Critical couplings of the well e^(−r) + 10e^(−4r), from Birman–Schwinger traces

In the continuum in three dimensions, H = −∇² − g v(r) (ħ = 1, mass ½), with v(r) = e^(−r) + 10e^(−4r). Bound states with ℓ = 0 appear at couplings g₁ < g₂ < …. Bound the first two from the sums Tₙ = Σⱼ gⱼ⁻ⁿ, then repeat for v multiplied by e^(−r) and for v multiplied by r.

Bounds are rounded outwards (lower ones down, upper ones up). Percentages come from the printed numbers.

At zero energy the reduced radial function obeys f″ = −g v f. Starting from f(∞) = 1, it is regular when the Jost function D(g) = f(0) vanishes. In f = Σ(−g)ⁿfₙ, with f₀ = 1, each fₙ₊₁ is v fₙ integrated twice from infinity. With D = Σ(−g)ⁿdₙ:

v f₀ = e^(−r) + 10e^(−4r)
f₁ = e^(−r) + 5e^(−4r)/8
d₁ = 1 + 5/8 = 13/8 = 1.625
v f₁ = e^(−2r) + 85e^(−5r)/8 + 25e^(−8r)/4
f₂ = e^(−2r)/4 + 17e^(−5r)/40 + 25e^(−8r)/256
d₂ = 1/4 + 17/40 + 25/256 = 989/1280 ≈ 0.7726563
v f₂ = e^(−3r)/4 + 117e^(−6r)/40 + 1113e^(−9r)/256 + 125e^(−12r)/128
f₃ = e^(−3r)/36 + 13e^(−6r)/160 + 371e^(−9r)/6912 + 125e^(−12r)/18432
d₃ = 1/36 + 13/160 + 371/6912 + 125/18432 = 46859/276480 ≈ 0.1694842
v f₃ = e^(−4r)/36 + 517e^(−7r)/1440 + 5987e^(−10r)/6912 + 30055e^(−13r)/55296 + 625e^(−16r)/9216
f₄ = e^(−4r)/576 + 517e^(−7r)/70560 + 5987e^(−10r)/691200 + 30055e^(−13r)/9345024 + 625e^(−16r)/2359296
d₄ = 1/576 + 517/70560 + 5987/691200 + 30055/9345024 + 625/2359296 ≈ 0.02120602
d₅ ≈ 0.001709487, d₆ ≈ 0.00009605391

Decimals are shown rounded, and later steps use unrounded values. D is the determinant Π(1 − g/gⱼ) of a positive kernel, so T₁ = d₁, T₂ = d₁T₁ − 2d₂, and so on by Newton's identities:

T₂ = 169/64 − 989/640 = 701/640 ≈ 1.095313
T₃ = 9113/5120 − 12857/10240 + 46859/92160 = 4759/4608 ≈ 1.032769
T₄ ≈ 1.678250 − 0.8463000 + 0.2754119 − 0.08482406 ≈ 1.022538
T₅ ≈ 1.023374, T₆ ≈ 1.026925

Positivity means Tₙ^(−1/n) < g₁ < Tₙ₋₁/Tₙ. By Bonferroni's inequalities, the first zero of D cut off at order n is a lower bound for odd n and an upper one for even n. A validated node count gives 0.99563461 < g₁ < 0.99563462, and brackets give each printed bound's relative error, from the middle of that interval.

n | Tₙ^(−1/n) | Tₙ₋₁/Tₙ | zero at order n
1 | 0.615 (38%) | none | 0.615 (38%)
2 | 0.955 (4.1%) | 1.484 (49%) | none
3 | 0.9893 (0.64%) | 1.061 (6.6%) | 0.963 (3.3%)
4 | 0.9944 (0.12%) | 1.011 (1.5%) | 0.9988 (0.32%)
5 | 0.99538 (0.026%) | 0.9992 (0.36%) | 0.99546 (0.018%)
6 | 0.995581 (0.0054%) | 0.99655 (0.092%) | 0.9956419 (0.00073%)

Four traces also define a 2×2 Ritz problem, (T₁ − gT₂)(T₃ − gT₄) = (T₂ − gT₃)², or g² − 9.935510g + 8.963755 = 0. Its roots G₁ ≈ 1.00356 and G₂ ≈ 8.9319 give g₁ ≤ 1.0036, 1.9 times closer than T₃/T₄, and g₂ ≤ 8.94. Taking G₂⁻⁴ ≈ 0.000157 out of T₄ raises that trace's bound from 0.994443 to g₁ ≥ 0.994481, which removes 3.2% of its error. Taking G₁⁻² ≈ 0.99292 out of T₂ gives g₂ ≥ 3.12, which is 18% below the node count's g₂ ≈ 3.8113.

For v multiplied by e^(−r):
v f₀ = e^(−2r) + 10e^(−5r)
f₁ = e^(−2r)/4 + 2e^(−5r)/5
d₁ = 1/4 + 2/5 = 13/20 = 0.65
v f₁ = e^(−4r)/4 + 29e^(−7r)/10 + 4e^(−10r)
f₂ = e^(−4r)/64 + 29e^(−7r)/490 + e^(−10r)/25
d₂ = 1/64 + 29/490 + 1/25 = 9001/78400 ≈ 0.1148087
v f₂ = e^(−6r)/64 + 1689e^(−9r)/7840 + 774e^(−12r)/1225 + 2e^(−15r)/5
f₃ = e^(−6r)/2304 + 563e^(−9r)/211680 + 43e^(−12r)/9800 + 2e^(−15r)/1125
d₃ = 1/2304 + 563/211680 + 43/9800 + 2/1125 = 391999/42336000 ≈ 0.009259236
d₄ ≈ 0.0004251381
T₂ = 169/400 − 9001/39200 = 7561/39200 ≈ 0.1928827
T₃ = 98293/784000 − 117013/1568000 + 391999/14112000 = 39577/504000 ≈ 0.07852579
T₄ ≈ 0.05104177 − 0.02214460 + 0.006018503 − 0.001700552 ≈ 0.03321512
Then g² − 26.81251g + 57.58194 = 0, so 2.3424 ≤ g₁ ≤ 2.355 and, from T₂, 8.9 ≤ g₂ ≤ 24.5.

For v multiplied by r:
v f₀ = r e^(−r) + 10r e^(−4r)
f₁ = (2 + r)e^(−r) + (5/16 + 5r/8)e^(−4r)
d₁ = 2 + 5/16 = 37/16 = 2.3125
v f₁ = (2r + r²)e^(−2r) + (325r/16 + 85r²/8)e^(−5r) + (25r/8 + 25r²/4)e^(−8r)
f₂ = (7/8 + r + r²/4)e^(−2r) + (427/1000 + 461r/400 + 17r²/40)e^(−5r) + (175/8192 + 25r/256 + 25r²/256)e^(−8r)
d₂ = 7/8 + 427/1000 + 175/8192 = 1355123/1024000 ≈ 1.323362
d₃ ≈ 0.3340054, d₄ ≈ 0.04711955
T₂ = 1369/256 − 1355123/512000 = 1382877/512000 ≈ 2.700932
T₃ = 51166449/8192000 − 50139551/16384000 + 35904053581/35831808000 ≈ 4.187645
T₄ ≈ 9.683930 − 3.574311 + 0.7723875 − 0.1884782 ≈ 6.693528
Then g² − 7.684975g + 4.404406 = 0, so 0.62171 ≤ g₁ ≤ 0.6238 and, from T₂, 2.76 ≤ g₂ ≤ 7.07.

In these two cases node counts give g₁ ≈ 2.3437 and 0.62191, and g₂ ≈ 10.867 and 3.2920, so g₂/g₁ goes from 3.83 to 4.64 and 5.29. Bargmann's 1/T₁ now falls short of g₁ by 34% and 30%, and T₂^(−1/2) by 2.8% and 2.2%.